Density-matrix bounds for glyoxylic acid (C₂H₂O₃) as the C1–O2 bond stretches, (8e, 7o)

The model geometry is planar Cs, with these bond lengths in Å: C1–O1 1.32; C1–O2 1.20; C1–C2 1.53; C2–O3 1.19; O1–H1 0.97; C2–H2 1.10. Angles: O1–C1–C2 113°, O2–C1–C2 123°, O3–C2–C1 125°, H2–C2–C1 112°, H1–O1–C1 112°. Dihedrals: O1–C1–C2–O3 0°, H1–O1–C1–C2 180°. From there C1–O2 is set to r = 1, 1.2, 1.4, 1.7, 2, 2.4 and 3 Å, the pieces moving rigidly. At each point H is the Coulomb Hamiltonian of 8 electrons in the 7 natural orbitals of a ¹A′ CASSCF/6-31G solution, with 15 inner orbitals (15 a′) kept full. This finite model is defined by its integrals in double precision, and its lower bounds say nothing about the continuum.

Orbitals at 1.2 Å (Cs labels; main atomic weights):
1 (a″): O1 2pπ
2 (a′): σ(C1–O2); O2 2p 65%, C1 2p 23%
3 (a″): π(C1–O2); O2 2p 62%, C1 2p 30%
4 (a″): π(C2–O3); O3 2p 58%, C2 2p 36%
5 (a″): π*(C2–O3); C2 2p 45%, O3 2p 36%
6 (a″): π*(C–O, C–C); C1 2p 50%, O2 2p 23%
7 (a′): σ*(C1–O2); C1 2p 26%, C1 2s 25%, O2 2p 24%, non-valence 11%

E(r) is H's lowest singlet eigenvalue, in millihartree (mEh) from −301.319 hartree. The correlation energy will mean its depth below the restricted Hartree–Fock solution of H that is reached from Φ, the closed-shell determinant of these orbitals with most weight in that state. How do the lower bounds hold up along this path, and do MP2 or coupled cluster fall below them?

Energy bounds are rounded outwards (lower ones down, upper ones up), and MP2, CCSD and CCSD(T) energies towards E. The bounds' gaps, and the percentages that follow, come from the printed numbers.

⟨H⟩ is linear in the one- and two-electron density matrices (the moments), so its minimum under conditions that every state obeys is a lower bound, here certified in interval arithmetic. The minimizing moments are called the optimum. With annihilators a, occupations n = a†a and their total N, ⟨B†B⟩ ≥ 0 for any linear combination B of monomials aa (D), a†a† (Q) or a†a (G). For aaa (T1) or a†aa (T2), the three-electron terms cancel in ⟨B†B + BB†⟩ ≥ 0. The moments are spin-invariant, and obey the sum rules ⟨X(N − 8)⟩ = ⟨XS_z⟩ = 0 for X = 1 or a†a.

Full CI gives the trial state Ψ (¹A′), which is numerically exact, so the gaps below are the lower bounds' own slack.
r | natural occupations | weight of Φ | correlation energy | E ≤
1 Å | 2.00 1.99 1.97 1.90 0.10 0.03 0.01 | 0.93 | 95.1 | 20.151
1.2 Å | 2.00 1.98 1.94 1.90 0.10 0.05 0.02 | 0.91 | 116 | −116.313
1.4 Å | 2.00 1.96 1.91 1.89 0.13 0.07 0.04 | 0.89 | 140 | −96.735
1.7 Å | 2.00 1.91 1.90 1.81 0.21 0.10 0.08 | 0.82 | 169 | −11.702
2 Å | 2.00 1.91 1.77 1.60 0.41 0.23 0.08 | 0.68 | 166 | 57.91
2.4 Å | 2.00 1.91 1.47 1.22 0.78 0.53 0.08 | 0.41 | 161 | 100.346
3 Å | 2.00 1.92 1.17 1.04 0.96 0.83 0.08 | 0.24 | 169 | 113.034

Lower bounds, with each gap as a share of the correlation energy:
r | DQ | DQG | DQG+T1 | DQG+T1+T2
1 Å | −97.9 (124%) | 18.525 (1.7%) | 19.643 (0.53%) | 20.122 (0.030%)
1.2 Å | −306.2 (164%) | −119.30 (2.6%) | −117.465 (0.99%) | −116.449 (0.12%)
1.4 Å | −414 (227%) | −102.13 (3.9%) | −99.11 (1.7%) | −97.232 (0.36%)
1.7 Å | −560 (324%) | −22.91 (6.6%) | −16.95 (3.1%) | −13.548 (1.1%)
2 Å | −688 (449%) | 42.89 (9.0%) | 50.72 (4.3%) | 54.59 (2.0%)
2.4 Å | −758 (533%) | 89.00 (7.0%) | 96.39 (2.5%) | 98.660 (1.0%)
3 Å | −802 (541%) | 106.67 (3.8%) | 112.033 (0.59%) | 112.789 (0.14%)
mean seconds | 0.2 | 0.3 | 0.5 | 2.9

Next is the DQG optimum, uncertified. An eigenvalue is the least value of a condition's mean square over B with coefficients of norm 1 (– if above −10⁻⁵).
r | DQG gap | largest difference from Ψ's occupations | T1 eigenvalue | T2 eigenvalue | gap closed by T1
1 Å | 1.626 | 0.0018 | −0.0011 | −0.0021 | 69%
1.2 Å | 2.987 | 0.0051 | −0.0026 | −0.0043 | 61%
1.4 Å | 5.395 | 0.014 | −0.0060 | −0.0090 | 56%
1.7 Å | 11.208 | 0.023 | −0.016 | −0.023 | 53%
2 Å | 15.02 | 0.033 | −0.029 | −0.047 | 52%
2.4 Å | 11.346 | 0.070 | −0.048 | −0.078 | 65%
3 Å | 6.364 | 0.079 | −0.061 | −0.096 | 84%

At 1.2 Å, Ψ has the leading weights |2222000⟩ 0.912, |2220200⟩ 0.038, |2202020⟩ 0.011 (digits are occupations of that point's natural orbitals, in order). The DQG optimum violates T2, for example on orbitals 2 [σ(C1–O2)], 5 [π*(C2–O3)], 6 [π*(C–O, C–C)] and 7 [σ*(C1–O2)]. Take B₁ = a†₅↓a₇↑a₂↑ and B₂ = a†₆↓a₇↑a₂↑ (braces are anticommutators).
rounded mean of | Ψ | DQG
{B₁†, B₁} = n₂↑(1−n₅↓)n₇↑ + (1−n₂↑)n₅↓(1−n₇↑) = n₅↓ − n₂↑n₅↓ + n₂↑n₇↑ − n₅↓n₇↑ | 0.0005 | −0.0001
{B₂†, B₂} = n₂↑(1−n₆↓)n₇↑ + (1−n₂↑)n₆↓(1−n₇↑) | 0.0004 | −0.0002
{B₁†, B₂} = −[n₂↑n₇↑ − (1−n₂↑)(1−n₇↑)]a†₆↓a₅↓ = (1 − n₂↑ − n₇↑)a†₆↓a₅↓ | −0.0001 | −0.0006
The last column's −0.0002 for B₂ is already impossible, and the cross term makes it worse. For B = B₁ + B₂, ⟨B†B + BB†⟩ = −0.0001 − 0.0002 − 2×0.0006 = −0.0015, against 0.0007 in Ψ. Alone, this 2×2 block gives E ≥ −119.27, closing 1.0% of the gap.

That optimum also violates T1, for example on orbitals 2 [σ(C1–O2)], 3 [π(C1–O2)] and 7 [σ*(C1–O2)]. Take B₁ = a₇↓a₃↑a₂↑ and B₂ = a₇↑a₃↓a₂↑.
rounded mean of | Ψ | DQG
{B₁†, B₁} = n₂↑n₃↑n₇↓ + (1−n₂↑)(1−n₃↑)(1−n₇↓) = 1 − n₂↑ − n₃↑ − n₇↓ + n₂↑n₃↑ + n₂↑n₇↓ + n₃↑n₇↓ | 0.0037 | 0.0030
{B₂†, B₂} = n₂↑n₃↓n₇↑ + (1−n₂↑)(1−n₃↓)(1−n₇↑) | 0.0007 | 0.0003
{B₁†, B₂} = [n₂↑ + (1−n₂↑)]a†₃↑a†₇↓a₇↑a₃↓ = a†₃↑a†₇↓a₇↑a₃↓ | 0.0015 | 0.0020
In the last column the cross term's size exceeds the Cauchy–Schwarz limit √(0.0030×0.0003) = 0.0009. For B = B₁ − 2B₂, ⟨B†B + BB†⟩ = 0.0030 + 4×0.0003 − 4×0.0020 = −0.0038, against 0.0005 in Ψ. Alone, this 2×2 block gives E ≥ −119.28, closing 0.7% of the gap.

At 2 Å, where the DQG gap is largest in mEh, Ψ has the leading weights |2222000⟩ 0.683, |2220200⟩ 0.121, |2211110⟩ 0.063. The DQG optimum violates T1, for example on orbitals 3 [σ(C1–O2)], 4 [π(C1–O2)] and 6 [σ*(C1–O2)]. Take B₁ = a₆↑a₄↓a₃↑ and B₂ = a₆↓a₄↑a₃↑.
rounded mean of | Ψ | DQG
{B₁†, B₁} = n₃↑n₄↓n₆↑ + (1−n₃↑)(1−n₄↓)(1−n₆↑) = 1 − n₃↑ − n₄↓ − n₆↑ + n₃↑n₄↓ + n₃↑n₆↑ + n₄↓n₆↑ | 0.028 | 0.010
{B₂†, B₂} = n₃↑n₄↑n₆↓ + (1−n₃↑)(1−n₄↑)(1−n₆↓) | 0.004 | 0.001
{B₁†, B₂} = [n₃↑ + (1−n₃↑)]a†₄↓a†₆↑a₆↓a₄↑ = a†₄↓a†₆↑a₆↓a₄↑ | 0.005 | 0.018
In the last column the cross term's size exceeds the Cauchy–Schwarz limit √(0.010×0.001) = 0.003. For B = B₁ − B₂, ⟨B†B + BB†⟩ = 0.010 + 0.001 − 2×0.018 = −0.025, against 0.022 in Ψ. Alone, this 2×2 block gives E ≥ 43.12, closing 1.5% of the gap.

That optimum also violates T2, for example on orbitals 3 [σ(C1–O2)], 4 [π(C1–O2)] and 6 [σ*(C1–O2)]. Take B₁ = a†₆↓a₆↑a₃↑ and B₂ = a†₄↓a₄↑a₃↑.
rounded mean of | Ψ | DQG
{B₁†, B₁} = n₃↑n₆↑(1−n₆↓) + (1−n₃↑)(1−n₆↑)n₆↓ = n₆↓ + n₃↑n₆↑ − n₃↑n₆↓ − n₆↑n₆↓ | 0.028 | 0.011
{B₂†, B₂} = n₃↑n₄↑(1−n₄↓) + (1−n₃↑)(1−n₄↑)n₄↓ | 0.007 | 0.004
{B₁†, B₂} = [n₃↑ + (1−n₃↑)]a†₄↓a†₆↑a₆↓a₄↑ = a†₄↓a†₆↑a₆↓a₄↑ | 0.005 | 0.018
In the last column the cross term's size exceeds the Cauchy–Schwarz limit √(0.011×0.004) = 0.007. For B = B₁ − B₂, ⟨B†B + BB†⟩ = 0.011 + 0.004 − 2×0.018 = −0.021, against 0.025 in Ψ. Alone, this 2×2 block gives E ≥ 43.05, closing 1.1% of the gap.

At 3 Å, Ψ has the leading weights |2222000⟩ 0.237, |2211110⟩ 0.222, |2220200⟩ 0.207. The DQG optimum violates T2, for example on orbitals 3 [σ(C1–O2)], 4 [π(C1–O2)], 5 [π*(C1–O2)] and 6 [σ*(C1–O2)]. Take B₁ = a†₄↓a₅↑a₃↑ and B₂ = a†₃↓a₆↑a₃↑.
rounded mean of | Ψ | DQG
{B₁†, B₁} = n₃↑(1−n₄↓)n₅↑ + (1−n₃↑)n₄↓(1−n₅↑) = n₄↓ − n₃↑n₄↓ + n₃↑n₅↑ − n₄↓n₅↑ | 0.370 | 0.465
{B₂†, B₂} = n₃↑(1−n₃↓)n₆↑ + (1−n₃↑)n₃↓(1−n₆↑) | 0.156 | 0.024
{B₁†, B₂} = −[n₃↑ + (1−n₃↑)]a†₃↓a†₅↑a₆↑a₄↓ = −a†₃↓a†₅↑a₆↑a₄↓ | 0.238 | 0.176
In the last column the cross term's size exceeds the Cauchy–Schwarz limit √(0.465×0.024) = 0.106. For B = B₁ − 2B₂, ⟨B†B + BB†⟩ = 0.465 + 4×0.024 − 4×0.176 = −0.143, against 0.042 in Ψ. Alone, this 2×2 block, the better of two tried, gives E ≥ 106.92, closing 3.9% of the gap.

MP2, CCSD (iterated from the CISD amplitudes) and CCSD(T) are floating-point values for the same H, on the restricted Hartree–Fock solution that Φ relaxes to. A value below a lower bound is marked with the first rung that shows it. A – means that the method was not run, the reference being too poor, or did not converge. Unmarked values lie above E.
r | HOMO–LUMO gap (hartree) | MP2 | CCSD | CCSD(T)
1 Å | 0.70 | 47.8 | 20.40 | 20.252
1.2 Å | 0.64 | −86.0 | −115.54 | −115.97
1.4 Å | 0.55 | −63.3 | −94.5 | −95.83
1.7 Å | 0.46 | 55.0 | −2.9 | −11.32
2 Å | 0.46 | 173.1 | 71.4 | 53.4 < DQG+T1+T2
2.4 Å | 0.45 | 225.9 | – | –
3 Å | 0.44 | 250.7 | – | –
CCSD(T) is below this H's exact energy at 2 Å, by at least 54.59 − 53.4 = 1.19 mEh (0.72% of the correlation energy).

One point's lower bound and another's upper bound enclose E(3 Å) − E(1.2 Å), which the trial energies put at 229.347.
conditions | at least | at most | width over that
DQG | 106.67 − (−116.313) = 222.983 | 113.034 − (−119.30) = 232.334 | 4.1%
DQG+T1 | 112.033 − (−116.313) = 228.346 | 113.034 − (−117.465) = 230.499 | 0.94%
DQG+T1+T2 | 112.789 − (−116.313) = 229.102 | 113.034 − (−116.449) = 229.483 | 0.17%
DQG proves that 1.2 Å is the lowest of these points in this orbital space, whereas DQ cannot rule out 1.4 Å, 1.7 Å, 2 Å, 2.4 Å or 3 Å.